A few dressed operators in place of all of T1 and T2: the valence electrons of ArO⁺ at 2.50 Å

ArO⁺, with its nuclei 2.50 Å apart along z. We keep 13 electrons in 8 atom-centred combinations of ROHF/cc-pVDZ orbitals of the doublet, and freeze the other 12. They are 1 = s(O), 2 = s(Ar), 3 = px(O), 4 = p(Ar→O), 5 = p(O→Ar), 6 = py(Ar), 7 = px(Ar), 8 = py(O).

H = Σ h_pq E_pq + ½ Σ (pq|rs)(E_pq E_rs − δ_qr E_ps), where E_pq = a_p†a_q + b_p†b_q, and a and b annihilate up and down electrons. Our bounds are for this finite model, defined by these rounded integrals, with h_pq = h_qp, (pq|rs) = (qp|rs) = (rs|pq) and all others zero. Repulsion integrals under 2 were replaced by their mean field. All energies are in millihartree.
h11 = −6568, h22 = −6249, h33 = −5964, h44 = −5712, h55 = −5924, h66 = −5534, h77 = −5535, h88 = −6012, h12 = 14, h14 = 9, h15 = −245, h24 = −316, h25 = 15, h37 = 15, h45 = 22, h68 = 16
(11|11) = 827, (11|22) = 200, (11|33) = 815, (11|44) = 236, (11|55) = 783, (11|66) = 205, (11|77) = 205, (11|88) = 826, (22|22) = 652, (22|33) = 198, (22|44) = 581, (22|55) = 209, (22|66) = 594, (22|77) = 594, (22|88) = 198, (33|33) = 866, (33|44) = 233, (33|55) = 749, (33|66) = 203, (33|77) = 204, (33|88) = 790, (44|44) = 612, (44|55) = 249, (44|66) = 535, (44|77) = 535, (44|88) = 233, (55|55) = 802, (55|66) = 214, (55|77) = 214, (55|88) = 759, (66|66) = 603, (66|77) = 536, (66|88) = 204, (77|77) = 603, (77|88) = 204, (88|88) = 892
(13|13) = 167, (15|15) = 158, (18|18) = 169, (24|24) = 118, (26|26) = 129, (27|27) = 129, (35|35) = 42, (38|38) = 45, (45|45) = 3, (46|46) = 36, (47|47) = 36, (58|58) = 42, (67|67) = 33
(11|12) = −4, (11|14) = −2, (11|15) = −4, (11|24) = 35, (11|25) = −13, (11|37) = −6, (11|45) = −16, (11|68) = −7, (22|14) = −6, (22|15) = 26, (22|24) = −31, (22|25) = 4, (22|45) = −5, (33|12) = −4, (33|14) = −3, (33|15) = 2, (33|24) = 34, (33|25) = −12, (33|37) = −6, (33|45) = −15, (33|68) = −6, (44|14) = −4, (44|15) = 36, (44|24) = 41, (44|25) = 3, (44|45) = 2, (44|68) = 2, (55|12) = −3, (55|15) = 7, (55|24) = 38, (55|25) = −13, (55|37) = −5, (55|45) = −15, (55|68) = −6, (66|14) = −5, (66|15) = 27, (66|24) = 9, (66|25) = 2, (66|45) = −2, (77|14) = −5, (77|15) = 27, (77|24) = 9, (77|25) = 2, (77|45) = −2, (88|12) = −4, (88|14) = −3, (88|15) = 2, (88|24) = 34, (88|25) = −13, (88|37) = −6, (88|45) = −16, (88|68) = −8
(12|15) = −4, (12|24) = −3, (13|17) = −2, (13|27) = 5, (13|34) = −2, (13|35) = 2, (13|47) = 3, (14|15) = −6, (14|24) = 2, (15|24) = 9, (15|45) = 6, (16|18) = −2, (18|26) = 5, (18|46) = 3, (18|48) = −2, (18|58) = 2, (24|25) = −4, (24|45) = 6, (26|46) = 15, (26|58) = 2, (27|35) = 2, (27|47) = 15, (34|35) = −2, (48|58) = −2

Can we bound the energy E of the lowest doublet to within 1 with a few well-chosen sums of cubic operators? The variational 2-RDM (two-electron reduced density matrix) lower bound, or bootstrap, is a semidefinite program. Its unknowns are the one- and two-body moments (expectation values), and it minimizes ⟨H⟩ under conditions that the true state meets. The moments that it finds, the minimizer, need not be those of any state. They can be taken real, and averaged over spin rotations and the changes of orbitals' signs that leave H unchanged. For an open shell, averaging over rotations makes the program smaller but the bound weaker. We start with the sum rules ⟨N⟩ = 13, ⟨E_pq N⟩ = 13⟨E_pq⟩ and ⟨S²⟩ = ¾, and with ⟨O†O⟩ ≥ 0 for every O that removes two electrons (the P condition), adds two (Q) or moves one (G). The three-index conditions T1 and T2 are large, so we impose them only on a few chosen operators, such as eigenvectors of their matrices at the current minimizer. Each can give a separate inequality, or a row of a small matrix, which covers their combinations too. At each step we try further conditions, shortlist them by their results, and from that list keep the cheapest that meets the target, or else the cheapest that gains at least three quarters as much as the best.

For orbital 1, say, α1 = a1†a1, β1 = b1†b1, α1′ = 1 − α1, n1 = E11, m1 = 2 − n1, q1 = n1 − 1, S1 is its spin, and z1 and s1 project on zero and single occupation. A configuration lists the number of electrons in each orbital. The upper bound comes from a truncated configuration-interaction (CI) trial state, here CI in the configurations 22220221, 22211221, 22022221, 22202221, 02222221, 22220122, 21221221, 22122211, 12212221, 22211122, 22022122 and 12221221, at −46174.80. Its main configurations, with their weights rounded down, are 22220221 50.2%, 22211221 45.4%, 22022221 2.8%, 22202221 0.40%, 02222221 0.36%, 22220122 0.19%. We build several such states with the help of full CI, which is affordable here, and pick one with a small error. Full CI also guides the search, by showing how much is left to gain. Numbers are computed in floating point unless they are called proved. Proved bounds are rounded outwards. Unproved energies and gains can be off by 1 in their last digit, as we round them so that they add up. Working uses the printed numbers, an expectation value given without working uses the unrounded moments, and a 0 may be a small number rounded.

Step 1. P, Q and G give −46184.63, which leaves a gap of 9.83. We show a few of the moments, rounded, in units of 10⁻⁴. We mostly pick ones that differ a lot from the trial state's, or that a test below depends on.
moment | meaning | trial state | minimizer
m3 | holes in px(O) | 596 | 3433
q8 | excess electrons in py(O) | 26 | 1777
s8 | py(O) singly occupied | 9974 | 8083
m3q8 | holes in px(O) times excess electrons in py(O) | 8 | 2498
E42 | an electron from s(Ar) to p(Ar→O) | 252 | 342
E85² | a pair from p(O→Ar) to py(O) | 0 | −1026
E84E85 | electrons from p(Ar→O) to py(O) and from p(O→Ar) to py(O) | 0 | 744
Against the trial state, the minimizer changes the terms of H that move no electrons by −20.3. Among the others, it saves most on moving a pair from p(O→Ar) to py(O) (−4.3), then an electron from s(Ar) to p(Ar→O) (−1.5).

Erdahl's T1 condition is ⟨O†O + OO†⟩ ≥ 0 for any sum O of products of three annihilators. The three-body terms cancel. T2 is like T1, but for products of a creator followed by two annihilators.
We count one eigenvector for each spin multiplet, and mark the quartets with a star. T1's lowest eigenvalues are −500, −177, −11, −9.4, −7.0, 0.0. T2's lowest eigenvalues are −699, −431, −396*, −294, −259, −178*, −167*, −159*, −158, −113*, −75, −66. The lowest eigenvector of T2 begins 0.41 a4†b8a8 − 0.39 a8†a8b5 − 0.34 b8†b8b5 − 0.28 a4†b5a4 − 0.27 b4†b5b4. These terms carry 59% of its weight, and on their own give ⟨O†O + OO†⟩ = −23.

To find the numbered tests, we scan thousands of simple three-index inequalities at the minimizer, and pick a few that it breaks, favouring short ones with a large estimated gain.

T2′ extends T2 by letting each of its two squares add its own single annihilators, on any of the same orbitals, to O.
(1) This tests the amplitude for moving two electrons from p(Ar→O) and p(O→Ar) to py(O) with the T2′ operators u = E48a8, v = q8a5 and w = m3a5, writing (u,v) for ⟨u†v + vu†⟩.
(u,u) = ⟨½ − ½ s8 − ½ q4q8⟩ = 5000 − ½(8083) − ½(1638) = 139.5
(v,v) = ⟨1 − s8⟩ = 10000 − 8083 = 1917
(w,w) = ⟨m3 + 2 z3⟩ = 3433 + 2(271) = 3975
(u,v) = ⟨−E84E85⟩ = −744
(u,w) = 0
(v,w) = ⟨m3q8⟩ = 2498
For O = 5u + 3v − 2w, (O,O) = 25(139.5) + 9(1917) + 4(3975) + 30(−744) − 20(0) − 12(2498) = −15655.5, which is impossible. The trial state gives 4900.

Three sets in braces give the orbitals for each of O's three factors.
A condition's cost is its number of Lagrange multipliers: one for an equation or inequality, and r(r + 1)/2 for each spin block with r rows, which makes 6304 for P, Q and G. Its gain is the rise in the bound when we add it and solve again.
condition | cost | gain
lowest T1 eigenvector | 1 | 0.92
lowest T2 eigenvector | 1 | 0.96
6 lowest T1 eigenvectors as separate inequalities | 6 | 0.94
(1) with any coefficients | 6 | 0.60
10 lowest T2 eigenvectors as separate inequalities | 10 | 2.18
20 lowest T2 eigenvectors as separate inequalities | 20 | 2.33
6 lowest T1 eigenvectors as one matrix | 21 | 0.94
10 lowest T2 eigenvectors as one matrix | 30 | 2.45
T2 on {4,5}†{4,8}{5,8} | 126 | 0.73
T2′ on the commutators [H, a_p] | 300 | 0.00
We keep the 10 lowest T2 eigenvectors as separate inequalities, and the gap falls to 7.65.

Step 2.
moment | meaning | trial state | minimizer
m3 | holes in px(O) | 596 | 5790
q5 | excess electrons in p(O→Ar) | −4651 | −2170
s8 | py(O) singly occupied | 9974 | 6530
S3·S4 | spin correlation of px(O) and p(Ar→O) | 0 | −1606
E85² | a pair from p(O→Ar) to py(O) | 0 | −834

T1's lowest eigenvalues are −368, −68, −42, −22, −14, 0.0. T2's lowest eigenvalues are −354, −222*, −141, −131, −97*, −91*, −77, −40, −29*, −25, −24, −23*. The lowest eigenvector of T1 begins 0.69 b5a5b4 + 0.64 b5b4a4 + 0.26 b4b3a3 + 0.11 b8a8b4 − 0.08 b5a5b2. These terms carry 97% of its weight, and on their own give ⟨O†O + OO†⟩ = −306.

(2) This tests the amplitude for moving two electrons from px(O) to p(Ar→O) and p(O→Ar) with the T2 operators u = b3†a4a5, v = b4†a3a4 and w = b8†a3a8.
(u,u) = ⟨β3′α4α5 + β3α4′α5′⟩ = ⟨¼ − ¼ q4 − ¼ q5 + ¼ m3q4 + ¼ m3q5 + ¼ q4q5 + ⅓ S3·S4 + ⅓ S3·S5 + ⅓ S4·S5⟩ = 87
(v,v) = ⟨α3α4β4′ + α3′α4′β4⟩ = ⟨½ s4 + ⅔ S3·S4⟩ = 1420
(w,w) = ⟨α3α8β8′ + α3′α8′β8⟩ = ⟨½ s8 + ⅔ S3·S8⟩ = 3559
(u,v) = ⟨a5†b4†b3a3⟩ = ⟨½ E43E53⟩ = 602
(u,w) = 0
(v,w) = ⟨−a4†b8†b4a8⟩ = ⟨⅔ S4·S8⟩ = −960
For O = 6u − 3v − w, (O,O) = 36(87) + 9(1420) + 3559 − 36(602) − 12(0) + 6(−960) = −7961, which is impossible. The trial state gives 6695. Mixing in 7961/14656 ≈ 54% of the trial state would repair it, so alone it can close at most that much of the gap.

Eigenvectors halfway to the trial state are taken at the mean of its moments and the minimizer's.
To search for good orbitals for a type of condition, we estimate the gains of many choices, solve with up to three of the most promising, and list the best. Other candidates may just take the orbitals of a numbered test. In all we solve with 11 conditions, and list 10.
condition | cost | gain
lowest T1 eigenvector | 1 | 0.57
lowest T1 eigenvector halfway to the trial state | 1 | 0.53
(2) alone | 1 | 0.21
6 lowest T1 eigenvectors as separate inequalities | 6 | 0.61
10 lowest T2 eigenvectors as separate inequalities | 10 | 1.06
6 lowest T1 eigenvectors as one matrix | 21 | 0.61
10 lowest T2 eigenvectors as one matrix | 31 | 1.22
20 lowest T2 eigenvectors as one matrix | 111 | 1.60
10 lowest T2 eigenvectors in one matrix with those kept | 111 | 1.57
T2 on {3,4,7}†{3,4}{3,5} | 276 | 0.22
We keep the 10 lowest T2 eigenvectors as one matrix, and the gap falls to 6.43.

Step 3.
moment | meaning | trial state | minimizer
m3 | holes in px(O) | 596 | 6308
S3·S4 | spin correlation of px(O) and p(Ar→O) | 0 | −1898
E31² | a pair from s(O) to px(O) | 205 | 108
E85² | a pair from p(O→Ar) to py(O) | 0 | −904
E54n5 | an electron from p(Ar→O) to p(O→Ar), times electrons in p(O→Ar) | 589 | 2010

T1's lowest eigenvalues are −344, −18, −17, −13, 0.0. T2's lowest eigenvalues are −208*, −164, −96, −65*, −57*, −41, −37*, −33, −21, −14*, −13, −12. The lowest eigenvector of T1 begins 0.68 b5a5b4 + 0.65 b5b4a4 + 0.19 b4b3a3 + 0.19 b8a8b4 − 0.08 b5a5b2. These terms carry 96% of its weight, and on their own give ⟨O†O + OO†⟩ = −267.

(3) This tests the amplitude for moving an electron from p(Ar→O) to p(O→Ar) with the T1 operators u = a4b4a5, v = a4a5b5 and w = a3b3a4.
(u,u) = ⟨α4β4α5 + α4′β4′α5′⟩ = ⟨½ − ½ s4 + ½ q4q5⟩ = 796
(v,v) = ⟨α4α5β5 + α4′α5′β5′⟩ = ⟨½ − ½ s5 + ½ q4q5⟩ = 883
(w,w) = ⟨α3β3α4 + α3′β3′α4′⟩ = ⟨½ − ½ m3 + ½ q4 + z3 − ½ m3q4⟩ = 3133
(u,v) = ⟨b5†b4 − b5†b4α4 − b5†b4α5⟩ = ⟨−½ E54n5 + ½ E54m4⟩ = −832
(u,w) = ⟨−a5†b4†b3a3⟩ = ⟨−½ E43E53⟩ = −439
(v,w) = ⟨a5†b5†b3a3⟩ = ⟨½ E53²⟩ = −685
For O = 3u + 3v + w, (O,O) = 9(796) + 9(883) + 3133 + 18(−832) + 6(−439) + 6(−685) = −3476, which is impossible. The trial state gives 1636.

condition | cost | gain
lowest T1 eigenvector halfway to the trial state | 1 | 0.35
lowest T1 eigenvector | 1 | 0.33
5 lowest T1 eigenvectors as separate inequalities | 5 | 0.33
(3) with any coefficients | 6 | 0.06
10 lowest T2 eigenvectors as separate inequalities | 10 | 0.74
5 lowest T1 eigenvectors as one matrix | 15 | 0.33
10 lowest T2 eigenvectors as one matrix | 30 | 0.76
T1 on {4}{3,5,8}{3,4,5,8} | 84 | 0.27
20 lowest T2 eigenvectors as one matrix | 119 | 0.89
10 lowest T2 eigenvectors in one matrix with those kept | 241 | 1.28
T2′ on the commutators [H, a_p] | 300 | 0.00
We keep the 10 lowest T2 eigenvectors in one matrix with those kept, and the gap falls to 5.15.

Step 4. The unit is now 10⁻⁵.
moment | meaning | trial state | minimizer
m1 | holes in s(O) | 839 | 637
m3 | holes in px(O) | 5961 | 57326
q5 | excess electrons in p(O→Ar) | −46511 | −23864
s8 | py(O) singly occupied | 99739 | 68518
E85² | a pair from p(O→Ar) to py(O) | 0 | −8032
Against the trial state, the minimizer changes the terms of H that move no electrons by −15.7. Among the others, it saves most on moving a pair from p(O→Ar) to py(O) (−3.4), then a pair from s(O) to px(O) (−1.0).

T1's lowest eigenvalues are −1881, −34, −30, −18. T2's lowest eigenvalues are −414, −296, −183*, −134, −110*, −109, −105*, −96, −93, −82*, −79, −56. The lowest eigenvector of T1 begins 0.69 b5a5b4 + 0.63 b5b4a4 + 0.28 b4b3a3 + 0.12 b8a8b4 + 0.09 b8a8b5. These terms carry 97% of its weight, and on their own give ⟨O†O + OO†⟩ = −1494.

(4) This tests the amplitude for moving an electron from s(O) to p(Ar→O) with the T2 operators u = b1†a1a4, v = b1†a4a5 and w = b4†a1a4.
(u,u) = ⟨α1β1′α4 + α1′β1α4′⟩ = ⟨½ m1 − z1 + ⅔ S1·S4⟩ = −4, which is already impossible
(v,v) = ⟨β1′α4α5 + β1α4′α5′⟩ = ⟨¼ − ¼ q4 − ¼ q5 + ¼ m1q4 + ¼ m1q5 + ¼ q4q5 + ⅓ S1·S4 + ⅓ S1·S5 + ⅓ S4·S5⟩ = 693
(w,w) = ⟨α1α4β4′ + α1′α4′β4⟩ = ⟨½ s4 + ⅔ S1·S4⟩ = 23365
(u,v) = ⟨a5†a1 − a5†a1β1′ − a5†a1α4⟩ = ⟨⅓ E51 − ½ E51m1 − ⅙ E51q4 + ⅙ E41E54⟩ = 71
(u,w) = ⟨b4†b1α1′ − b4†b1α4⟩ = ⟨−½ E41n4 + ½ E41m1⟩ = −491
(v,w) = ⟨a5†b4†b1a1⟩ = ⟨½ E41E51⟩ = 2094
For O = 20u − 4v + w, (O,O) = 400(−4) + 16(693) + 23365 − 160(71) + 40(−491) − 8(2094) = −14899, which is impossible. The trial state gives 8667.

condition | cost | gain
lowest T1 eigenvector halfway to the trial state | 1 | 0.10
4 lowest T1 eigenvectors as separate inequalities | 4 | 0.12
(4) with any coefficients | 6 | 0.06
4 lowest T1 eigenvectors as one matrix | 10 | 0.12
10 lowest T2 eigenvectors as separate inequalities | 10 | 0.26
10 lowest T2 eigenvectors as one matrix | 31 | 0.38
10 lowest T2 eigenvectors halfway to the trial state as one matrix | 31 | 0.39
T2 on {1}†{1,4,5}{3,4,8} | 189 | 0.12
10 lowest T2 eigenvectors in one matrix with those kept | 424 | 0.59
We keep the 10 lowest T2 eigenvectors in one matrix with those kept, and the gap falls to 4.56.

Step 5. The unit is now 10⁻⁴.
moment | meaning | trial state | minimizer
m1 | holes in s(O) | 84 | 62
m3 | holes in px(O) | 596 | 4280
S1·S8 | spin correlation of s(O) and py(O) | 2 | 8
S3·S4 | spin correlation of px(O) and p(Ar→O) | 0 | −1092
E85² | a pair from p(O→Ar) to py(O) | 0 | −525

T1's lowest eigenvalue is −209. T2's lowest eigenvalues are −39, −21*, −17, −16*, −11*, −10, −9.9, −8.2, −8.0, −7.2, −6.5, −4.9*. The lowest eigenvector of T1 begins 0.74 b5a5b4 + 0.59 b5b4a4 + 0.20 b4b3a3 + 0.14 b8a8b4 + 0.09 b8a8b5. These terms carry 96% of its weight, and on their own give ⟨O†O + OO†⟩ = −112.

(5) This tests the spins and occupations of s(O) and py(O) with the T2′ operators u = a1E18 and v = m1a8.
(u,u) = ⟨m1 − z1 − 2 S1·S8⟩ = 62 − 27 − 2(8) = 19
(v,v) = ⟨m1 + 2 z1⟩ = 62 + 2(27) = 116
(u,v) = ⟨½ m1 + z1⟩ = ½(62) + 27 = 58
For O = 2u − v, (O,O) = 4(19) + 116 − 4(58) = −40, which is impossible. The trial state gives 17.9. So alone it can close at most 40/57.9 ≈ 69% of the gap.

We solve with 9 conditions, and list 8.
condition | cost | gain
lowest T1 eigenvector | 1 | 0.12
lowest T1 eigenvector halfway to the trial state | 1 | 0.11
(5) alone | 1 | 0.04
10 lowest T2 eigenvectors as separate inequalities | 10 | 0.17
10 lowest T2 eigenvectors as one matrix | 34 | 0.21
10 lowest T2 eigenvectors halfway to the trial state as one matrix | 34 | 0.42
T1 on {4,5}{3,4,8}{3,5,8} | 181 | 0.05
10 lowest T2 eigenvectors in one matrix with those kept | 666 | 0.43
We keep the 10 lowest T2 eigenvectors halfway to the trial state as one matrix, and the gap falls to 4.14.

Step 6. The unit is now 10⁻⁵.
moment | meaning | trial state | minimizer
m1 | holes in s(O) | 839 | 541
m3 | holes in px(O) | 5961 | 51913
s8 | py(O) singly occupied | 99739 | 73517
S1·S3 | spin correlation of s(O) and px(O) | 0 | 44
E85² | a pair from p(O→Ar) to py(O) | 0 | −7216

T1's lowest eigenvalue is −1505. T2's lowest eigenvalues are −272, −137*, −135, −132*, −88*, −67, −65, −52, −48, −30*, −22, −19. The lowest eigenvector of T1 begins 0.72 b5a5b4 + 0.61 b5b4a4 + 0.22 b4b3a3 + 0.14 b8a8b4 + 0.09 b8a8b5. These terms carry 97% of its weight, and on their own give ⟨O†O + OO†⟩ = −836.

(6) This tests the amplitude for moving an electron from s(O) to s(Ar) with the T2′ operators u = a1E13, v = m1a3 and w = E23a1.
(u,u) = ⟨m1 − z1 − 2 S1·S3⟩ = 541 − 234 − 2(44) = 219
(v,v) = ⟨m1 + 2 z1⟩ = 541 + 2(234) = 1009
(w,w) = ⟨m2 − ½ m1m2 + ½ m1m3 − ½ m2m3 − 2 S2·S3⟩ = 239 − ½(1) + ½(269) − ½(119) − 2(−88) = 489.5
(u,v) = ⟨½ m1 + z1⟩ = ½(541) + 234 = 504.5
(u,w) = ⟨−E21 + ½ E21m1 + E23E31⟩ = −(−87) + ½(8) + 31 = 122
(v,w) = ⟨−½ E21 − ½ E21m1 + ½ E23E31⟩ = −½(−87) − ½(8) + ½(31) = 55
For O = 4u − 2v − w, (O,O) = 16(219) + 4(1009) + 489.5 − 16(504.5) − 8(122) + 4(55) = −798.5, which is impossible. The trial state gives 1136. So alone it can close at most 798.5/1934.5 ≈ 41% of the gap.

condition | cost | gain
lowest T1 eigenvector | 1 | 0.05
lowest T1 eigenvector halfway to the trial state | 1 | 0.05
(6) alone | 1 | 0.02
10 lowest T2 eigenvectors as separate inequalities | 10 | 0.18
10 lowest T2 eigenvectors as one matrix | 31 | 0.21
20 lowest T2 eigenvectors as one matrix | 119 | 0.26
T1 on {4,5}{3,4,8}{3,5,8} | 181 | 0.02
10 lowest T2 eigenvectors in one matrix with those kept | 955 | 0.60
We keep the 10 lowest T2 eigenvectors in one matrix with those kept, and the gap falls to 3.54.

We stop here, at our limit of six steps.

These six additions cost 1695, and fall short of the target. Leaving out each addition in turn would lose 0.00, 0.00, 0.00, 0.00, 0.00 and 0.60. For comparison, P, Q and G would leave 8.79 with all of T1 at a cost of 15792, or 0.91 with all of T2′ at a cost of 164856.

For the member of the multiplet with Sz = S, which S₊ annihilates, instead of the average over rotations, P, Q and G alone would cost 18200 and leave an energy gap of 0.87.

For the conditions that we kept, the Lagrange multipliers write H as a constant plus terms with nonnegative expectation values (a sum-of-squares certificate, too long to print). Rounding them and the trial state, checking in exact arithmetic and rounding the result outwards proves −46178.34 ≤ E ≤ −46174.80.
Evaluating the certificate in the trial state shows where the remaining gap is, rounded so as to add up: 1.00 in Q, 0.13 in G and 2.41 in step 6's addition. The other conditions have under 0.01 each. Full CI gives −46175.29, so 0.49 of the gap is the trial state's own error.